Making a bootstrap see the offset charge of a Cooper-pair box with Josephson energy −3 cos φ + 0.5 cos 2φ − 0.5 cos 4φ

An island has H = 4(n − g)² + V in units of e²/2C, with V = −3 cos φ + 0.5 cos 2φ − 0.5 cos 4φ and offset charge g = 0.5. The phase has period 2π, and n = −i d/dφ counts Cooper pairs, with no cut-off. Bound the ground energy E₀.

Bounds, including those on the charging energy, ε and the shift, are rounded outwards (lower ones down, upper ones up). Gaps and percentages come from the printed numbers.

The charging energy is 4n² − 4n + 1. With u = exp(iφ), n − g has the same commutators as n, so squares alone can't prove more than the ground energy at g = 0. But charges are integers, which makes P = n(n − 1) nonnegative.

Subtracting
  1.9n(n − 1)
leaves the charging energy 2.1n² − 2.1n + 1, which is at least 0.475 for all real n. Its offset can only raise the energy, so E₀ ≥ 0.475 + min ε, where ε is the local energy of any exp F under 2.1n² + V. Take
  F = 0.78 cos φ − 0.05 cos 2φ + 0.01 cos 4φ
  ∂F = −0.78 sin φ + 0.1 sin 2φ − 0.04 sin 4φ
  ε = −0.651 − 1.1982 cos φ + 0.72722 cos 2φ − 0.22932 cos 3φ − 0.1535 cos 4φ + 0.06552 cos 5φ − 0.0084 cos 6φ + 0.00168 cos 8φ
A sum of squares proves ε ≥ −1.53, so E₀ ≥ −1.055. On the charge states −1, 0, 1, 2,
  H = [9, −1.5, 0.25, 0; −1.5, 1, −1.5, 0.25; 0.25, −1.5, 1, −1.5; 0, 0.25, −1.5, 9],
and the vector (0.13, 1, 1, 0.13) gives E₀ ≤ −0.6617.

Level L imposes ⟨O†O⟩ ≥ 0 on products of up to L of V's exponentials, or up to L − 1 and one charge, and ⟨O†PO⟩ ≥ 0 on products of up to L − 1. The duals are checked exactly. The gap is the distance to the best upper bound, relative to the shift E₀(g) − E₀(0) ≈ 0.220.

L | free moments | lower bound without P | with P | gap | seconds
1 | 12 | −1.03 | −0.91 | 1.1 | 0.02
2 | 35 | −0.8831 | −0.6649 | 0.0065 | 0.07
3 | 59 | −0.88308302 | −0.66347536 | 6.4×10⁻⁷ | 0.3

A trial state with |n| ≤ 30 gives E₀ ≤ −0.66347522. At g = 0, the last bound without P and a similar trial state put E₀(0) in [−0.88308302, −0.88308301], so the shift lies in [0.21960765, 0.21960780]. At level 2 the heaviest term with P is about 2.2 O†PO, with O ≈ 1 − 0.2u − 0.2u⁻¹, rounded to tenths and without any smaller terms.

kept at level 2 (selected cases) | lower bound | part of the full gain
no P | −0.8831 | 0%
only ⟨P⟩ ≥ 0 | −0.7962 | 39.8%
everything | −0.6649 | 100%

The last optimum without P has ⟨n⟩ = g and ⟨n(n − 1)⟩ = −0.10, which no integer charge allows.

As the offset varies:

g | E₀, from level 2 and a trial state
0.1 | [−0.8661, −0.8649]
0.2 | [−0.8166, −0.8150]
0.3 | [−0.7496, −0.7479]
0.4 | [−0.6898, −0.6879]